Choosing N-representability conditions beyond P, Q and G: 6 electrons in 6 orbitals of the molecule N=C=C=O with its N–C2–C3–O dihedral at 115°

The molecule C₂HNO (SMILES N=C=C=O, with its heavy atoms numbered from the left), turned about its C2–C3 bond so that the dihedral N–C2–C3–O is 115° (from 180°). Bond lengths in Å: N–C2 1.24; C2–C3 1.31; C3–O 1.17. We keep 6 electrons in 6 atom-centred combinations of RHF/6-31G orbitals, and freeze the other 22. They are 1 = p(C3), 2 = p(O), 3 = p(N), 4 = p(C2), 5 = sp(C2), 6 = p′(C3).

H = Σ h_pq E_pq + ½ Σ (pq|rs)(E_pq E_rs − δ_qr E_ps), where E_pq = a_p†a_q + b_p†b_q, and a and b annihilate up and down electrons. Our bounds are for this finite model, defined by these rounded integrals, with h_pq = h_qp, (pq|rs) = (qp|rs) = (rs|pq) and all others zero. Repulsion integrals under 2 were replaced by their mean field. All energies are in millihartree.
h11 = −2167, h22 = −2022, h33 = −1760, h44 = −2148, h55 = −2151, h66 = −2092, h12 = −156, h13 = 19, h14 = −135, h15 = 9, h16 = −7, h23 = −9, h24 = 13, h25 = 3, h26 = 4, h34 = −143, h35 = −10, h36 = 3, h45 = 5, h46 = −10, h56 = −154
(11|11) = 670, (11|22) = 380, (11|33) = 205, (11|44) = 338, (11|55) = 329, (11|66) = 564, (22|22) = 834, (22|33) = 147, (22|44) = 208, (22|55) = 229, (22|66) = 390, (33|33) = 733, (33|44) = 360, (33|55) = 332, (33|66) = 223, (44|44) = 645, (44|55) = 557, (44|66) = 330, (55|55) = 622, (55|66) = 334, (66|66) = 604
(12|12) = 5, (14|14) = 4, (15|15) = 2, (16|16) = 34, (25|25) = 2, (26|26) = 4, (34|34) = 6, (36|36) = 2, (45|45) = 38, (46|46) = 2, (56|56) = 8
(11|12) = −6, (11|13) = 3, (11|14) = −8, (11|16) = 2, (11|34) = −6, (22|12) = −17, (22|14) = −7, (22|16) = −4, (22|23) = 3, (22|24) = 5, (22|34) = −2, (22|46) = 2, (22|56) = −34, (33|12) = −2, (33|13) = 3, (33|14) = −4, (33|23) = 3, (33|34) = −17, (33|56) = −9, (44|12) = −6, (44|14) = −5, (44|24) = 6, (44|34) = −11, (44|56) = 4, (55|12) = −6, (55|14) = −5, (55|16) = −3, (55|24) = 5, (55|34) = −12, (55|56) = 4, (66|12) = −8, (66|13) = 3, (66|14) = −6, (66|15) = −3, (66|34) = −6
(14|56) = 2, (15|16) = 2, (16|26) = −2, (16|45) = 3, (25|26) = −2, (35|45) = −2, (45|46) = 3

How cheaply can we bound the energy E of the lowest singlet to within 0.7? The variational 2-RDM (two-electron reduced density matrix) lower bound, or bootstrap, is a semidefinite program. Its unknowns are the one- and two-body moments (expectation values), and it minimizes ⟨H⟩ under conditions that the true state meets. The moments that it finds, the minimizer, need not be those of any state. They can be taken real, and averaged over spin rotations. We start with the sum rules ⟨N⟩ = 6, ⟨E_pq N⟩ = 6⟨E_pq⟩ and ⟨S²⟩ = 0, and with ⟨O†O⟩ ≥ 0 for every O that removes two electrons (the P condition), adds two (Q) or moves one (G). At each step we try further conditions, going on to larger ones, up to a limit, if none gains much. We shortlist them by their results, and from that list keep the cheapest that meets the target, or else the cheapest that gains at least half as much as the best.

For orbital 1, say, α1 = a1†a1, β1 = b1†b1, α1′ = 1 − α1, n1 = E11, q1 = n1 − 1, S1 is its spin, and s1 projects on single occupation. A configuration lists the number of electrons in each orbital. The upper bound comes from a trial state, here the lowest singlet eigenvector, at −8279.03. Its main configurations, with their weights rounded down, are 111111 26.0%, 021111 12.7%, 111120 10.0%, 112011 6.5%, 021120 4.6%, 111102 4.3%. Numbers are computed in floating point unless they are called proved. Proved bounds are rounded outwards. Unproved energies and gains can be off by 1 in their last digit, as we round them so that they add up. Working uses the printed numbers, an expectation value given without working uses the unrounded moments, and a 0 may be a small number rounded.

Step 1. P, Q and G give −8289.33, which leaves a gap of 10.30. We show a few of the moments, rounded, in units of 10⁻⁴. We mostly pick ones that differ a lot from the trial state's, or that a test below depends on.
moment | meaning | trial state | minimizer
q4q5 | excess electrons in p(C2) times excess electrons in sp(C2) | −469 | −695
q4q6 | excess electrons in p(C2) times excess electrons in p′(C3) | 463 | 688
S1·S6 | spin correlation of p(C3) and p′(C3) | 151 | 299
S4·S5 | spin correlation of p(C2) and sp(C2) | 205 | 405
S4·S6 | spin correlation of p(C2) and p′(C3) | −219 | −396
E41 | an electron from p(C3) to p(C2) | 3193 | 3385
E54² | a pair from p(C2) to sp(C2) | −83 | −293
Against the trial state, the minimizer changes the terms of H that move no electrons by −17.0. Among the others, it saves most on moving an electron from p(C3) to p(C2) (−6.3).

To find the numbered tests, we scan thousands of simple inequalities at the minimizer, and pick a few that it breaks, favouring short ones with a large estimated gain. For contrast, we sometimes add one that it meets.

Erdahl's T2 condition is ⟨O†O + OO†⟩ ≥ 0 for any sum O of products of a creator followed by two annihilators. The three-body terms cancel.
(1) This tests the amplitude for moving a pair from p(C2) to sp(C2) with the T2 operators u = a4†a5a6, v = b4†b5a6 and w = b5†b4a6, writing (u,v) for ⟨u†v + vu†⟩.
(u,u) = ⟨α4′α5α6 + α4α5′α6′⟩ = ⟨α4 − α4α5 − α4α6 + α5α6⟩ = 4521 − 2606 − 1915 + 6 = 6
(v,v) = ⟨β4′β5α6 + β4β5′α6′⟩ = ⟨β4 − β4β5 − β4α6 + β5α6⟩ = 4521 − 2606 − 2179 + 3145 = 2881
(w,w) = ⟨β4β5′α6 + β4′β5α6′⟩ = ⟨β5 − β4β5 + β4α6 − β5α6⟩ = 5769 − 2606 + 2179 − 3145 = 2197
(u,v) = ⟨a4†b5†b4a5⟩ = −270
(u,w) = ⟨a5†b5†b4a4⟩ = −146
(v,w) = 0
For O = 14u + v + w, (O,O) = 196(6) + 2881 + 2197 + 28(−270) + 28(−146) + 2(0) = −5394, which is impossible. The trial state gives 3728.

T1 is like T2, but for products of three annihilators.
(2) This tests the amplitude for moving two electrons from p(C2) and sp(C2) to p(N) and p′(C3) with the T1 operators u = b4a5a6, v = a3a6b6 and w = a4b5a6.
(u,u) = ⟨β4α5α6 + β4′α5′α6′⟩ = ⟨1 − β4 − α5 − α6 + β4α5 + β4α6 + α5α6⟩ = 10000 − 4521 − 5769 − 4229 + 2336 + 2179 + 6 = 2
(v,v) = ⟨α3α6β6 + α3′α6′β6′⟩ = ⟨1 − α3 − α6 − β6 + α3α6 + α3β6 + α6β6⟩ = 10000 − 5187 − 4229 − 4229 + 2291 + 2057 + 1081 = 1784
(w,w) = ⟨α4β5α6 + α4′β5′α6′⟩ = ⟨1 − α4 − β5 − α6 + α4β5 + α4α6 + β5α6⟩ = 10000 − 4521 − 5769 − 4229 + 2336 + 1915 + 3145 = 2877
(u,v) = ⟨a3†b6†b4a5⟩ = −89
(u,w) = ⟨−a4†b5†b4a5⟩ = 270
(v,w) = ⟨−a3†b6†b5a4⟩ = −1884
For O = 7u − v − w, (O,O) = 49(2) + 1784 + 2877 − 14(−89) − 14(270) + 2(−1884) = −1543, which is impossible. The trial state gives 652.

T2′ extends T2 by letting each of its two squares add its own single annihilators, on any of the same orbitals, to O. Braces limit O to some orbitals. Three sets in braces give the orbitals for each of O's three factors. Doublet or quartet limits O to that spin. We can ask that a few orbitals have a positive reduced density matrix, with only the electron numbers and spins that the other orbitals can complete. Its higher moments are new unknowns, shared with any other condition on those orbitals. A triangle inequality says that the probabilities of an occupation pattern on three spin orbitals and of its opposite have a nonnegative sum.
A condition's cost is its number of Lagrange multipliers: one for an equation or inequality, and r(r + 1)/2 for each spin block with r rows, which makes 2034 for P, Q and G. Its least eigenvalue is that of its matrix at the current minimizer, in the moments' units, with a row for each distinct product of operators. Its gain is the rise in the bound when we add it and solve again. A density matrix has a row for each allowed state. Higher moments are chosen to make the least eigenvalue as large as possible, even where kept conditions share them.
To search for good orbitals for a type of condition, we estimate the gains of many choices, solve with up to three of the most promising, and list the best. Other candidates may just take the orbitals of a numbered test. In all we solve with 25 conditions, and list 12.
condition | cost | least eigenvalue | gain
(2) with any coefficients | 6 | −35 | 0.63
T1 on {4,5,6} | 37 | −35 | 0.55
quartet T2 on {1,2,4}†{1,4}{3,4} | 45 | −27 | 0.32
T1 on {6}{5,6}{1,3,4} | 51 | −68 | 1.07
T2 on {1,3,4}†{6}{5,6} | 51 | −63 | 0.96
density matrix of {4,5,6} | 105 | −5.2 | 1.05
(1) for every choice of orbitals | 120 | – | 0.44
T1 on {1,2,3,4} | 220 | −76 | 2.08
density matrices of {1,3,4}, {1,5,6} and {4,5,6} | 315 | −5.2 | 2.66
all triangle inequalities | 440 | −3.6 | 0.02
T2 on {1,3,4,5}†{4,6}{5,6} | 484 | −85 | 1.56
T2′ on {1,3,4,5,6}†{6}{4,5} | 520 | −79 | 1.24
We keep T1 on {1,2,3,4}, and the gap falls to 8.22.

Step 2.
moment | meaning | trial state | minimizer
q4q5 | excess electrons in p(C2) times excess electrons in sp(C2) | −469 | −603
S4·S5 | spin correlation of p(C2) and sp(C2) | 205 | 413
S4·S6 | spin correlation of p(C2) and p′(C3) | −219 | −404
S5·S6 | spin correlation of sp(C2) and p′(C3) | −4698 | −4731
E41 | an electron from p(C3) to p(C2) | 3193 | 3285

(3) W = 8 S5·S6 + 3 S3·S5 vanishes unless sp(C2) has an unpaired electron. If only orbital 6 has one too, W ≥ −6, and if only 3 has, W ≥ −9/4. If both have, W is 11/4 in the quartet and −25/4 or ¾ in the doublets. So W ≥ −(25/4) s5.
⟨(25/4) s5 + 8 S5·S6 + 3 S3·S5⟩ = (25/4)(6333) + 8(−4731) + 3(−384) ≈ 581, so it holds. The trial state gives 1095.

(4) This tests the amplitude for moving two electrons from p(N) and sp(C2) to p(C2) and p′(C3) with the T1 operators u = b4a5a6, v = a4b5a6 and w = a3a5b5.
(u,u) = ⟨β4α5α6 + β4′α5′α6′⟩ = ⟨1 − β4 − α5 − α6 + β4α5 + β4α6 + α5α6⟩ = 8
(v,v) = ⟨α4β5α6 + α4′β5′α6′⟩ = ⟨1 − α4 − β5 − α6 + α4β5 + α4α6 + β5α6⟩ = 2893
(w,w) = ⟨α3α5β5 + α3′α5′β5′⟩ = ⟨1 − α3 − α5 − β5 + α3α5 + α3β5 + α5β5⟩ = 1879
(u,v) = ⟨−a4†b5†b4a5⟩ = 275
(u,w) = ⟨−a6†b4†b5a3⟩ = −127
(v,w) = ⟨−a4†a6†a5a3⟩ = −2025
For O = 19u − 3v − 2w, (O,O) = 361(8) + 9(2893) + 4(1879) − 114(275) − 76(−127) + 12(−2025) = −9557, which is impossible. The trial state gives 5572.

(5) This tests the amplitude for moving two electrons from p(C2) and sp(C2) to p(N) and p′(C3) with the T2 operators u = b5†a5a6, v = b3†a4a5 and w = b4†a4a6.
(u,u) = ⟨α5β5′α6 + α5′β5α6′⟩ = ⟨β5 − α5β5 + α5α6 − β5α6⟩ = 5760 − 2594 + 11 − 3165 = 12
(v,v) = ⟨β3′α4α5 + β3α4′α5′⟩ = ⟨β3 − β3α4 − β3α5 + α4α5⟩ = 5208 − 3303 − 3135 + 2628 = 1398
(w,w) = ⟨α4β4′α6 + α4′β4α6′⟩ = ⟨β4 − α4β4 + α4α6 − β4α6⟩ = 4522 − 1208 + 1883 − 2152 = 3045
(u,v) = ⟨a6†b3†b5a4⟩ = −97
(u,w) = ⟨−a4†b5†b4a5⟩ = 275
(v,w) = ⟨−a6†b3†b4a5⟩ = −1905
For O = 5u − v − w, (O,O) = 25(12) + 1398 + 3045 − 10(−97) − 10(275) + 2(−1905) = −847, which is impossible. The trial state gives 484.

We solve with 20 conditions, and list 12.
condition | cost | least eigenvalue | gain
(3) alone | 1 | – | 0.00
(5) with any coefficients | 6 | −33 | 0.31
(4) with any coefficients | 6 | −26 | 0.37
T1 on {5}{3,4}{5,6} | 24 | −41 | 0.53
T1 on {4,5,6} | 37 | −35 | 0.47
T2′ on {1,2} | 81 | 41 | 0.00
T2 on {3,4,5}†{4,5}{4,6} | 276 | −36 | 0.48
density matrices of {1,3,4}, {1,5,6} and {4,5,6} | 315 | −5.3 | 1.83
all triangle inequalities | 440 | 4.7 | 0.00
quartet T2 on {1,2,4,5,6}†{1,5,6}{2,5,6} | 465 | −71 | 1.04
T2 on {5,6}†{1,2,5}{1,2,6} | 484 | −77 | 0.88
T1 on {1,2,6}{1,4,5}{1,4,6} | 520 | −84 | 2.16
We keep the density matrices of {1,3,4}, {1,5,6} and {4,5,6}, and the gap falls to 6.39.

Step 3.
moment | meaning | trial state | minimizer
S1·S5 | spin correlation of p(C3) and sp(C2) | −163 | −232
S4·S5 | spin correlation of p(C2) and sp(C2) | 205 | 291
S4·S6 | spin correlation of p(C2) and p′(C3) | −219 | −311
E41 | an electron from p(C3) to p(C2) | 3193 | 3282
E54² | a pair from p(C2) to sp(C2) | −83 | −226

We solve with 27 conditions, and list 11.
condition | cost | least eigenvalue | gain
T1 on {1,2,3} | 37 | 7.6 | 0.00
T2′ on {1,2} | 81 | 42 | 0.00
density matrices of {1,2,3}, {1,2,4}, {1,2,5} and {1,2,6} | 420 | −0.80 | 0.23
all triangle inequalities | 440 | 13 | 0.00
T2 on {1,5,6}†{2}{1,2,3,4,5} | 456 | −105 | 0.67
quartet T2 on {1,5,6}†{1,3,4,6}{2,3,4,6} | 465 | −79 | 0.77
T1 on {1,2,6}{1,4,5}{1,4,6} | 520 | −74 | 1.00
T1 on {1,4}{5,6}{1,2,3,4,5} | 543 | −108 | 1.40
T2 on {1,5,6}†{2}{1,2,3,4,5,6} | 681 | −107 | 0.71
T1 on {1,2,3,5,6} | 875 | −131 | 1.49
quartet T2 on {1,5,6}†{1,3,4,5,6}{2,3,4,5,6} | 1035 | −87 | 1.43
We keep quartet T2 on {1,5,6}†{1,3,4,6}{2,3,4,6}, and the gap falls to 5.62.

Step 4.
moment | meaning | trial state | minimizer
S3·S5 | spin correlation of p(N) and sp(C2) | −233 | −340
S3·S6 | spin correlation of p(N) and p′(C3) | 218 | 305
S4·S6 | spin correlation of p(C2) and p′(C3) | −219 | −307
E41 | an electron from p(C3) to p(C2) | 3193 | 3288
E54² | a pair from p(C2) to sp(C2) | −83 | −246
Against the trial state, the minimizer changes the terms of H that move no electrons by −9.1. Among the others, it saves most on moving an electron from p(C3) to p(C2) (−3.1).

We solve with 19 conditions, and list 9.
condition | cost | least eigenvalue | gain
T2′ on {1,2} | 81 | 42 | 0.00
quartet T2 on {1,2,3,6}†{1,5,6}{2,5,6} | 300 | −63 | 0.19
T1 on {1,2,4,5,6} | 875 | −96 | 1.01
T1 on {1,2,3,5,6} | 875 | −93 | 0.80
T1 on {1,5,6}{2,3,6}{2,4,5,6} | 1299 | −99 | 1.44
T2 on {1,2,3,4,5,6}†{5,6}{2,5,6} | 1347 | −104 | 0.56
density matrices of {1,2,3,4} and {1,2,5,6} | 1720 | −4.7 | 2.47
T2′ on {1,2,4,5,6}†{1,2}{2,5,6} | 2470 | −168 | 0.83
all of T1 | 2695 | −124 | 3.16
We keep the density matrices of {1,2,3,4} and {1,2,5,6}, and the gap falls to 3.15.

Step 5.
moment | meaning | trial state | minimizer
S1·S5 | spin correlation of p(C3) and sp(C2) | −163 | −224
S4·S5 | spin correlation of p(C2) and sp(C2) | 205 | 262
S4·S6 | spin correlation of p(C2) and p′(C3) | −219 | −280
E41 | an electron from p(C3) to p(C2) | 3193 | 3225
E53 | an electron from p(N) to sp(C2) | 10 | 284

We solve with 3 conditions, and list 2.
condition | cost | least eigenvalue | gain
all of T1 | 2695 | −86 | 1.38
T2 on {1,3,4,5,6}†{3,5,6}{3,4,5,6} | 3315 | −81 | 0.41
We keep all of T1, and the gap falls to 1.77.

Step 6.
moment | meaning | trial state | minimizer
q1q3 | excess electrons in p(C3) times excess electrons in p(N) | −106 | −58
q1q5 | excess electrons in p(C3) times excess electrons in sp(C2) | −49 | −13
q1q6 | excess electrons in p(C3) times excess electrons in p′(C3) | 40 | −1
E41 | an electron from p(C3) to p(C2) | 3193 | 3219
E54² | a pair from p(C2) to sp(C2) | −83 | −111

We solve with 9 conditions, and list 5.
condition | cost | least eigenvalue | gain
density matrix of {1,2,4,6} | 860 | −0.23 | 0.81
quartet T2 on {1,2,3,4,5,6}†{1,4,5,6}{3,4,5,6} | 1830 | −3.4 | 0.03
T2′ on {1,3,4,5} | 2928 | −1.9 | 0.03
T2 on {1,3,4,5,6}†{3,5,6}{3,4,5,6} | 3315 | −2.1 | 0.01
quartet T2 | 4095 | −4.7 | 0.05
The last addition has cut the gain of T2 on {1,3,4,5,6}†{3,5,6}{3,4,5,6} from 0.41 to 0.01. We keep the density matrix of {1,2,4,6}, and the gap falls to 0.96.

Step 7.
moment | meaning | trial state | minimizer
S1·S5 | spin correlation of p(C3) and sp(C2) | −163 | −194
S1·S6 | spin correlation of p(C3) and p′(C3) | 151 | 177
S2·S6 | spin correlation of p(O) and p′(C3) | −177 | −202
E41 | an electron from p(C3) to p(C2) | 3193 | 3204
E61 | an electron from p(C3) to p′(C3) | 310 | 337
Against the trial state, the minimizer changes the terms of H that move no electrons by −2.01. Among the others, it saves most on moving an electron from p(C3) to p(C2) (−0.37).

The stability condition is ⟨[O†, [H, O]]⟩ ≥ 0 for every combination O of the E_pq, which keeps N and S and so can't lower the energy.
We solve with 9 conditions, and list 7.
condition | cost | least eigenvalue | gain
all triangle inequalities | 440 | 4.8 | 0.00
stability condition | 666 | – | 0.00
T2 on {1,3,4,5,6}†{5,6}{3,4,5,6} | 2155 | −2.9 | 0.01
T2′ on {1,4,5,6} | 2928 | −4.6 | 0.06
quartet T2 | 4095 | −6.0 | 0.06
T2′ on {1,2,4,5,6} | 10455 | −12 | 0.24
T2 on {1,2,3,4,5,6}†{4,5,6}{1,2,3,5,6} | 14874 | −14 | 0.41
We keep T2 on {1,2,3,4,5,6}†{4,5,6}{1,2,3,5,6}, and the gap falls to 0.55.

These seven additions cost 21149, and meet the target. Leaving out each addition in turn would lose 0.00, 0.08, 0.00, 0.28, 0.06, 0.61 and 0.41. So all of T1, the costliest that the target can spare, could now be dropped, which would save 2695 and leave a gap of 0.61. For comparison, P, Q and G would leave 2.47 with all of T1 at a cost of 2695, or 0.37 with all of T2′ at a cost of 30201.

For the conditions that we kept, the Lagrange multipliers write H as a constant plus terms with nonnegative expectation values (a sum-of-squares certificate, too long to print). Rounding them and the trial state, checking in exact arithmetic and rounding the result outwards proves −8279.58 ≤ E ≤ −8279.02.
Evaluating the certificate in the trial state shows where the remaining gap is, rounded so as to add up: 0.02 in P, 0.01 in Q, 0.15 in G, 0.07 in the density matrices of {1,3,4}, {1,5,6} and {4,5,6}, 0.05 in the density matrices of {1,2,3,4} and {1,2,5,6}, 0.06 in all of T1, 0.03 in the density matrix of {1,2,4,6} and 0.16 in T2 on {1,2,3,4,5,6}†{4,5,6}{1,2,3,5,6}. The other conditions have under 0.01 each.